At which order in the interaction does each density-matrix bound fail? Chlorous acid (HOClO), (4e, 4o)

The model geometry is C1, with these bond lengths in Å: Cl–O1 1.72; Cl–O2 1.52; O1–H 0.97. Angles: O2–Cl–O1 114°, H–O1–Cl 104°. Dihedral: H–O1–Cl–O2 75°. H is the Coulomb Hamiltonian of 4 electrons in the 4 active orbitals of a singlet CASSCF/cc-pVDZ solution, with 15 inner orbitals kept full. The orbitals listed are the canonical Hartree–Fock orbitals of this H. This finite model is defined by its integrals in double precision, and its lower bounds say nothing about the continuum.

Orbitals (main atomic weights):
1: σ(Cl–O2); O2 2p 50%, Cl 3p 42%
2: on O2; O2 2p 82%, O1 2p 9%
3: σ*(Cl–O1); Cl 3p 33%, O1 2p 21%, O2 2p 19%, non-valence 18%
4: σ*(Cl–O2); Cl 3p 40%, O2 2p 39%

The determinant Φ with occupations |2200⟩ lies at −609.5715 hartree. E is H's lowest singlet eigenvalue, in millihartree (mEh) from there, and −E will be called the correlation energy. Now let F be Φ's Fock operator and H(λ) = F + λ(H − F), with integrals again in double precision. E(λ) is its lowest singlet eigenvalue minus ⟨Φ|H(λ)|Φ⟩. How do the lower bounds on E(λ)/λ² depend on λ?

Energy bounds are rounded outwards (lower ones down, upper ones up). The gaps and percentages that follow come from the printed numbers, and are rounded up where marked ≤.

⟨H⟩ is linear in the one- and two-electron density matrices (the moments), so its minimum under conditions that every state obeys is a lower bound, here certified in interval arithmetic. The minimizing moments are called the optimum. With annihilators a, occupations n = a†a and their total N, ⟨B†B⟩ ≥ 0 for any linear combination B of monomials aa (D), a†a† (Q) or a†a (G). For aaa (T1) or a†aa (T2), the three-electron terms cancel in ⟨B†B + BB†⟩ ≥ 0. The moments are spin-invariant, and obey the sum rules ⟨X(N − 4)⟩ = ⟨XS_z⟩ = 0 for X = 1 or a†a.

The orbital energies are −688, −477, 299, 455 mEh. As λ → 0, E/λ² tends to the MP2 energy. In it, moving electrons i,j → a,b gives −c(x² + y² − xy)/Δ, with the repulsion integrals x = (i,a|j,b) and y = (i,b|j,a), the rise Δ in orbital energies, and c = 1, 2 or 4 orderings of the indices. The largest terms are:
1,2 → 3,4: (1,3|2,4) = 3 and (1,4|2,3) = −112, so −4×(3² + 112² + 3×112)/1919 = −26.9
2,2 → 3,3: (2,3|2,3) = 145, so −145²/1552 = −13.5
1,1 → 4,4: (1,4|1,4) = 161, so −161²/2286 = −11.3
1,2 → 3,3: (1,3|2,3) = −48, so −2×48²/1763 = −2.6
1,1 → 3,4: (1,3|1,4) = 47, so −2×47²/2130 = −2.1
1,2 → 4,4: (1,4|2,4) = 42, so −2×42²/2075 = −1.7
2,2 → 3,4: (2,3|2,4) = −38, so −2×38²/1708 = −1.7
From unrounded integrals, all terms add up to −61.53 (uncertified).

Bounds on E/λ², from above by the numerically exact full-CI state Ψ, with each gap as a share of that correlation energy. Pauli caps each spin orbital at one electron, and – was not solved.
λ | weight of Φ | upper | D+Pauli | DQ | DG | DQG | DQG+T1 | DQG+T1+T2
1/32 | 0.99997 | −61.7692 | −4200 (6700%) | −180.2 (192%) | −63.183 (2.3%) | −62.011 (0.39%) | −61.7704 (0.0019%) | –
1/16 | 0.99987 | −62.0137 | −2201 (3449%) | −182.3 (194%) | −63.448 (2.3%) | −62.266 (0.41%) | −62.0181 (0.0071%) | –
1/8 | 0.9995 | −62.5186 | −1204 (1826%) | −186.6 (198%) | −64.002 (2.4%) | −62.802 (0.45%) | −62.5359 (0.028%) | −62.5187 (≤ 0.00016%)
1/4 | 0.9978 | −63.5999 | −712 (1019%) | −196.2 (208%) | −65.215 (2.5%) | −63.988 (0.61%) | −63.6709 (0.11%) | −63.6003 (0.00063%)
1/2 | 0.9903 | −66.1299 | −478 (623%) | −219.2 (231%) | −68.20 (3.1%) | −66.913 (1.2%) | −66.432 (0.46%) | −66.1571 (0.041%)
1 | 0.947 | −73.718 | −384 (421%) | −278 (277%) | −77.66 (5.3%) | −76.16 (3.3%) | −75.050 (1.8%) | −74.048 (0.45%)
2 | 0.454 | −116.175 | −390 (236%) | −373 (221%) | −121.22 (4.3%) | −119.55 (2.9%) | −117.252 (0.93%) | −117.085 (0.78%)
−1/2 | 0.9926 | −58.2096 | −469 (706%) | −151.8 (161%) | −59.627 (2.4%) | −58.732 (0.90%) | −58.445 (0.40%) | −58.2136 (0.0069%)
−1 | 0.973 | −55.5047 | −299 (439%) | −132.7 (139%) | −57.400 (3.4%) | −56.734 (2.2%) | −56.316 (1.5%) | −55.5332 (0.051%)
seconds at λ = 1 | – | – | 0.01 | 0.02 | 0.02 | 0.03 | 0.03 | 0.08

If a gap in E goes as λᵖ, then doubling λ multiplies the gap in E/λ² by 2ᵖ⁻².
conditions | λ | p
D+Pauli | 1/32 to 1/16 | 2 + log₂(2138.9863/4138.2308) = 1.0
DQ | 1/32 to 1/16 | 2 + log₂(120.2863/118.4308) = 2.0
DG | 1/32 to 1/16 | 2 + log₂(1.4343/1.4138) = 2.0
DQG | 1/32 to 1/16 | 2 + log₂(0.2523/0.2418) = 2.1
DQG+T1 | 1/16 to 1/8 | 2 + log₂(0.0173/0.0044) = 4.0
DQG+T1+T2 | 1/2 to 1 | 2 + log₂(0.330/0.0272) = 5.6
To judge by these couplings: D+Pauli fails already at first order; DQ, DG and DQG get the second-order (MP2) term wrong; DQG+T1 and DQG+T1+T2 have errors that fall much faster than λ².

An eigenvalue is the least value of a condition's mean square over B with coefficients of norm 1. These are uncertified, like the moments below (– if above −10⁻⁵).
λ | 1/8 | 1/4 | 1/2 | 1 | 2 | −1/2 | −1
G at the DQ optimum | −0.0062 | −0.027 | −0.12 | −0.48 | −1.0 | −0.061 | −0.16
T1 at the DQG optimum | −0.00003 | −0.00012 | −0.00065 | −0.0052 | −0.034 | −0.00012 | −0.00043
T2 at the DQG optimum | −0.00005 | −0.00020 | −0.0011 | −0.0082 | −0.045 | −0.00020 | −0.00091

At λ = 1/4, the DQ optimum violates G, for example on orbitals 1 [σ(Cl–O2)], 2 [on O2], 3 [σ*(Cl–O1)] and 4 [σ*(Cl–O2)]. Take B₁ = a†₄↑a₁↑, B₂ = a†₄↓a₁↓, B₃ = a†₂↑a₃↑ and B₄ = a†₂↓a₃↓.
rounded mean of | Ψ | DQ
B₁†B₁ = n₁↑(1−n₄↑) = n₁↑ − n₁↑n₄↑ | 0.9989 | 0.9965
B₂†B₂ = n₁↓(1−n₄↓) = n₁↓ − n₁↓n₄↓ | 0.9989 | 0.9965
B₃†B₃ = (1−n₂↑)n₃↑ = n₃↑ − n₂↑n₃↑ | 0.0011 | 0.0035
B₄†B₄ = (1−n₂↓)n₃↓ = n₃↓ − n₂↓n₃↓ | 0.0011 | 0.0035
B₁†B₂ = a†₁↑a₄↑a†₄↓a₁↓ = −a†₁↑a†₄↓a₄↑a₁↓ | 0.0005 | 0.0000
B₁†B₃ = a†₁↑a₄↑a†₂↑a₃↑ = −a†₁↑a†₂↑a₄↑a₃↑ | 0.0151 | 0.0591
B₁†B₄ = a†₁↑a₄↑a†₂↓a₃↓ = −a†₁↑a†₂↓a₄↑a₃↓ | 0.0149 | 0.0503
B₂†B₃ = a†₁↓a₄↓a†₂↑a₃↑ = −a†₁↓a†₂↑a₄↓a₃↑ | 0.0149 | 0.0503
B₂†B₄ = a†₁↓a₄↓a†₂↓a₃↓ = −a†₁↓a†₂↓a₄↓a₃↓ | 0.0151 | 0.0591
B₃†B₄ = a†₃↑a₂↑a†₂↓a₃↓ = −a†₂↓a†₃↑a₃↓a₂↑ | 0.0005 | 0.0000
For B = B₁ + B₂ − 6B₃ − 6B₄, the last column gives ⟨B†B⟩ = 0.9965 + 0.9965 + 36×0.0035 + 36×0.0035 + 2×0.0000 − 12×0.0591 − 12×0.0503 − 12×0.0503 − 12×0.0591 + 72×0.0000 = −0.3806, against 1.3940 in Ψ.

At λ = 1/4, the DQG optimum violates T1, for example on orbitals 1 [σ(Cl–O2)], 2 [on O2], 3 [σ*(Cl–O1)] and 4 [σ*(Cl–O2)]. Take B₁ = a₃↓a₃↑a₁↑, B₂ = a₄↑a₃↑a₂↓ and B₃ = a₄↓a₄↑a₁↑ (braces are anticommutators).
rounded mean of | Ψ | DQG
{B₁†, B₁} = n₁↑n₃↑n₃↓ + (1−n₁↑)(1−n₃↑)(1−n₃↓) = 1 − n₁↑ − n₃↑ − n₃↓ + n₁↑n₃↑ + n₁↑n₃↓ + n₃↑n₃↓ | 0.00102 | 0.00098
{B₂†, B₂} = n₂↓n₃↑n₄↑ + (1−n₂↓)(1−n₃↑)(1−n₄↑) | 0.00046 | 0.00046
{B₃†, B₃} = n₁↑n₄↑n₄↓ + (1−n₁↑)(1−n₄↑)(1−n₄↓) | 0.00014 | 0.00012
{B₁†, B₂} = [n₃↑ + (1−n₃↑)]a†₁↑a†₃↓a₄↑a₂↓ = a†₁↑a†₃↓a₄↑a₂↓ | 0.00065 | 0.00069
{B₁†, B₃} = [n₁↑ + (1−n₁↑)]a†₃↑a†₃↓a₄↓a₄↑ = a†₃↑a†₃↓a₄↓a₄↑ | 0.00016 | 0.00020
{B₂†, B₃} = −[n₄↑ + (1−n₄↑)]a†₂↓a†₃↑a₄↓a₁↑ = −a†₂↓a†₃↑a₄↓a₁↑ | 0.00016 | 0.00024
For B = B₁ − 2B₂ + B₃, the last column gives ⟨B†B + BB†⟩ = 0.00098 + 4×0.00046 + 0.00012 − 4×0.00069 + 2×0.00020 − 4×0.00024 = −0.00038, against 0.00008 in Ψ.

At λ = 2, the DQ optimum violates G, for example on orbitals 1 [σ(Cl–O2)], 2 [on O2], 3 [σ*(Cl–O1)] and 4 [σ*(Cl–O2)]. Take B₁ = a†₄↓a₃↓ and B₂ = a†₁↑a₂↑.
rounded mean of | Ψ | DQ
B₁†B₁ = n₃↓(1−n₄↓) = n₃↓ − n₃↓n₄↓ | 0.281 | 0.005
B₂†B₂ = (1−n₁↑)n₂↑ = n₂↑ − n₁↑n₂↑ | 0.168 | 0.005
B₁†B₂ = a†₃↓a₄↓a†₁↑a₂↑ = a†₁↑a†₃↓a₄↓a₂↑ | 0.114 | 0.613
In the last column the cross term's size exceeds the Cauchy–Schwarz limit √(0.005×0.005) = 0.005. For B = B₁ − B₂, ⟨B†B⟩ = 0.005 + 0.005 − 2×0.613 = −1.216, against 0.221 in Ψ.

At λ = 2, the DQG optimum violates T1, for example on orbitals 1 [σ(Cl–O2)], 3 [σ*(Cl–O1)] and 4 [σ*(Cl–O2)]. Take B₁ = a₄↓a₃↑a₁↑ and B₂ = a₄↓a₄↑a₁↑.
rounded mean of | Ψ | DQG
{B₁†, B₁} = n₁↑n₃↑n₄↓ + (1−n₁↑)(1−n₃↑)(1−n₄↓) = 1 − n₁↑ − n₃↑ − n₄↓ + n₁↑n₃↑ + n₁↑n₄↓ + n₃↑n₄↓ | 0.060 | 0.067
{B₂†, B₂} = n₁↑n₄↑n₄↓ + (1−n₁↑)(1−n₄↑)(1−n₄↓) | 0.039 | 0.034
{B₁†, B₂} = [n₁↑n₄↓ − (1−n₁↑)(1−n₄↓)]a†₃↑a₄↑ = −(1 − n₁↑ − n₄↓)a†₃↑a₄↑ | −0.047 | −0.061
In the last column the cross term's size exceeds the Cauchy–Schwarz limit √(0.067×0.034) = 0.048. For B = B₁ + B₂, ⟨B†B + BB†⟩ = 0.067 + 0.034 − 2×0.061 = −0.021, against 0.005 in Ψ.

At λ = −1, the DG optimum violates Q, for example on orbitals 1 [σ(Cl–O2)], 2 [on O2], 3 [σ*(Cl–O1)] and 4 [σ*(Cl–O2)]. Take B₁ = a†₄↑a†₄↓, B₂ = a†₃↑a†₃↓, B₃ = a†₂↑a†₂↓ and B₄ = a†₁↑a†₁↓.
rounded mean of | Ψ | DG
B₁†B₁ = (1−n₄↑)(1−n₄↓) = 1 − n₄↑ − n₄↓ + n₄↑n₄↓ | 0.9814 | 0.9811
B₂†B₂ = (1−n₃↑)(1−n₃↓) = 1 − n₃↑ − n₃↓ + n₃↑n₃↓ | 0.9771 | 0.9769
B₃†B₃ = (1−n₂↑)(1−n₂↓) = 1 − n₂↑ − n₂↓ + n₂↑n₂↓ | 0.0082 | 0.0090
B₄†B₄ = (1−n₁↑)(1−n₁↓) = 1 − n₁↑ − n₁↓ + n₁↑n₁↓ | 0.0045 | 0.0050
B₁†B₂ = a₄↓a₄↑a†₃↑a†₃↓ = a†₃↑a†₃↓a₄↓a₄↑ | 0.0014 | 0.0032
B₁†B₃ = a₄↓a₄↑a†₂↑a†₂↓ = a†₂↑a†₂↓a₄↓a₄↑ | 0.0162 | 0.0255
B₁†B₄ = a₄↓a₄↑a†₁↑a†₁↓ = a†₁↑a†₁↓a₄↓a₄↑ | 0.0589 | 0.0659
B₂†B₃ = a₃↓a₃↑a†₂↑a†₂↓ = a†₂↑a†₂↓a₃↓a₃↑ | 0.0814 | 0.0868
B₂†B₄ = a₃↓a₃↑a†₁↑a†₁↓ = a†₁↑a†₁↓a₃↓a₃↑ | 0.0148 | 0.0249
B₃†B₄ = a₂↓a₂↑a†₁↑a†₁↓ = a†₁↑a†₁↓a₂↓a₂↑ | 0.0013 | 0.0013
For B = B₁ + B₂ − 8B₃ − 9B₄, the last column gives ⟨B†B⟩ = 0.9811 + 0.9769 + 64×0.0090 + 81×0.0050 + 2×0.0032 − 16×0.0255 − 18×0.0659 − 16×0.0868 − 18×0.0249 + 144×0.0013 = −0.2986, against 0.1496 in Ψ.

The DQ gap is 52 times the DG gap with repulsion (λ = 1), and 41 times it with attraction (λ = −1).